Stretching zero-point energy of ethylarsine

Consider the 9 bonds of ethylarsine (SMILES CC[AsH2]), with the dihedral C–C–As–(lone pair) near 60°, leaving out all other motion: 1 is C–C (1.528 Å, a = 1.73 Å⁻¹); 2 is C–As (2.006 Å, a = 1.5 Å⁻¹); 3 is C–H (1.100 Å, a = 1.96 Å⁻¹); 4 is C–H (1.102 Å, a = 1.96 Å⁻¹); 5 is C–H (1.103 Å, a = 1.94 Å⁻¹); 6 is C–H (1.103 Å, a = 1.95 Å⁻¹); 7 is C–H (1.103 Å, a = 1.94 Å⁻¹); 8 is As–H (1.533 Å, a = 1.54 Å⁻¹); 9 is As–H (1.534 Å, a = 1.54 Å⁻¹). With Δrᵢ a bond's extension and aᵢ its Morse parameter, let xᵢ = aᵢΔrᵢ ∈ ℝ, pᵢ = −i∂/∂xᵢ and yᵢ = 1 − exp(−xᵢ). Wilson's kinetic matrix and B3LYP/def2-SVP force constants, rounded and without couplings under 0.4%, give symmetric matrices g and f. In cm⁻¹, H = p·gp + y·fy, with

p·gp = 8.41p₁² + 3.67p₂² + 69.7(p₃² + p₄²) + 68.2(p₅² + p₇²) + 68.9p₆² + 40.2(p₈² + p₉²) − 2.8(p₁p₂ + p₂p₃) − 3.5(p₁p₃ + p₁p₅ + p₁p₇) − 3.4(p₁p₄ + p₁p₆) − 2.2p₂p₄ − 0.099p₂p₈ − 0.098p₂p₉ − 3.2(p₃p₄ + p₅p₆ + p₅p₇ + p₆p₇),
y·fy = 37800y₁² + 25900y₂² + 34700y₃² + 34200y₄² + 35000(y₅² + y₇²) + 34500y₆² + 29300y₈² + 29100y₉² + 2700y₁y₂ + 1000y₁y₃ + 1100y₁y₄ + 1200y₁y₅ + 1400y₁y₆ + 1300y₁y₇ + 670y₂y₄ − 360y₂y₆ + 240y₂y₈ + 390y₂y₉ + 380y₃y₄ − 300(y₄y₉ + y₈y₉) + 410(y₅y₆ + y₆y₇) + 360y₅y₇.

Bound its lowest eigenvalue E. All claims are about this model, not about experiment.

Bounds, including any figure marked "at least", are rounded outwards (lower ones down, upper ones up); within lower bounds, ε and d·η/2 are rounded up, and the bonds' energies down. The percentages below come from the printed numbers.

Uncoupled, each bond would be a Morse oscillator with energy √(gᵢᵢfᵢᵢ) − gᵢᵢ/4, in all 561.722 + 307.389 + 1537.757 + 1526.512 + 1527.942 + 1524.543 + 1527.942 + 1075.243 + 1071.532 = 10660.582. Since |2gᵢⱼpᵢpⱼ| ≤ ε(gᵢᵢpᵢ² + gⱼⱼpⱼ²) for ε = |gᵢⱼ|/√(gᵢᵢgⱼⱼ), and likewise for f, paying for the cross terms leaves the shares (0.385, 0.581, 0.816, 0.837, 0.878, 0.881, 0.878, 0.995, 0.995) of the gᵢᵢ and (0.871, 0.924, 0.98, 0.961, 0.971, 0.961, 0.97, 0.989, 0.981) of the fᵢᵢ. So E ≥ 325.69 + 225.36 + 1376.49 + 1370.1 + 1411.56 + 1403.45 + 1410.83 + 1066.6 + 1058.57 = 9648.65, and with one quantum in bond 2 the next level is at least 10096.17.

Completing a square with any vector field F(x) gives p·gp ≥ div F − F·g⁻¹F. Take F = N(y − η) for a matrix N with diagonal d, so that div F = Σdᵢ(1 − yᵢ), and put η = f⁻¹d/2. What remains is a quadratic form, and

E ≥ tr N − d·η/2 whenever f − Nᵀg⁻¹N ⪰ 0.

For N = diag(374, 195, 1460, 1459.2, 1475.6, 1474, 1476.1, 1081.9, 1075.8) that matrix has the pivots 19400, 14300, 2940, 2140, 2420, 1790, 151, 177, 2.98, and E ≥ 10071.6 − 97.93. The choice N = √(gf) makes the matrix vanish. Its trace is half the sum of the harmonic frequencies 585.5, 1119.5, 2160.1, 2173.5, 3030.7, 3069.6, 3111.9, 3118.0, 3128.3, which before their rounding is at least 10748.610. It has d = (554.34, 300.47, 1554.40, 1543.20, 1544.20, 1540.96, 1544.19, 1085.29, 1081.57) and η = (0.00540, 0.00515, 0.0222, 0.0224, 0.0217, 0.0220, 0.0217, 0.0186, 0.0188), whose unrounded values give d·η/2 ≤ 107.520.

From above, take the product of exp(−bᵢ(1 − mᵢ)xᵢ + bᵢyᵢ), with b = (67.04, 84.01, 22.31, 22.15, 22.65, 22.38, 22.65, 27, 26.91) and means ⟨y⟩ = m = (0.00552, 0.0053, 0.0222, 0.0224, 0.0217, 0.022, 0.0217, 0.0186, 0.0188). Its energy is 5277.13 (kinetic) + 5277.39 (variances) + 107.65 (m·fm). Ritz's method multiplies it by polynomials in y. Each distance below is to the best opposite bound, 10641.090 or 10641.162, relative to the anharmonic correction 107.520.

method | bound | distance | time
N diagonal | ≥ 9973.67 | 621% | 40 ms
N on bonds that meet (39 entries) | ≥ 10630.1 | 10% | 80 ms
N full (81 entries) | ≥ 10641.090 | 0.067% | 50 ms
degree 0 (1 function) | ≤ 10662.2 | 20% | 70 ms
degree 2 (55 functions) | ≤ 10641.77 | 0.63% | 80 ms
degree 4 (715 functions) | ≤ 10641.178 | 0.082% | 200 ms
degree 6 (5005 functions) | ≤ 10641.162 | 0.067% | 600 ms

Temple's inequality cannot start, since 10096.17 is 545 below the trial energy. So 10641.090 ≤ E ≤ 10641.162 for ethylarsine, and the uncoupled value is too high by at least 19.

Forcing some entries of N to zero, and maximizing its trace again, shows what the 5 kinds of pair with the largest |NᵢⱼNⱼᵢ| are worth; the loss is the fall in the lower bound. Couplings are relative to the geometric mean of the diagonal, and the correlation of the y's is the Ritz state's.

pairs | bonds | in g | in f | correlation | loss
(1,2) | C–C, C–As | −0.252 | 0.043 | −0.147 | 92
(2,3) | C–As, C–H | −0.088 | 0 | −0.034 | 59
(1,3) | C–C, C–H | −0.072 | 0.014 | −0.039 | 50
(1,5) | C–C, C–H | −0.073 | 0.016 | −0.040 | 46
(1,4) | C–C, C–H | −0.070 | 0.015 | −0.038 | 46

For other masses, recalculate the full N, and the Ritz value at degree 6 with b and m adapted to the new g. A deuteron on bond 3 makes g₃₃ = 37.6 and 10233.924 ≤ E ≤ 10234.002. A deuteron on bond 4 makes g₄₄ = 37.6 and 10237.270 ≤ E ≤ 10237.347. A deuteron on bond 5 makes g₅₅ = 36.75 and 10236.680 ≤ E ≤ 10236.756. A deuteron on bond 6 makes g₆₆ = 37.12 and 10237.551 ≤ E ≤ 10237.626. A deuteron on bond 7 makes g₇₇ = 36.75 and 10236.668 ≤ E ≤ 10236.744. A deuteron on bond 8 makes g₈₈ = 20.38 and 10333.519 ≤ E ≤ 10333.591. A deuteron on bond 9 makes g₉₉ = 20.38 and 10334.620 ≤ E ≤ 10334.692. In this model deuterium therefore prefers bond 3 (C–H), by at least 2.6 cm⁻¹.

Gaps and ratios use the printed bounds unless stated. Intermediate decimals and uncertified values are each rounded from full precision. The final lower bound is that of the full N, kept to eight decimals.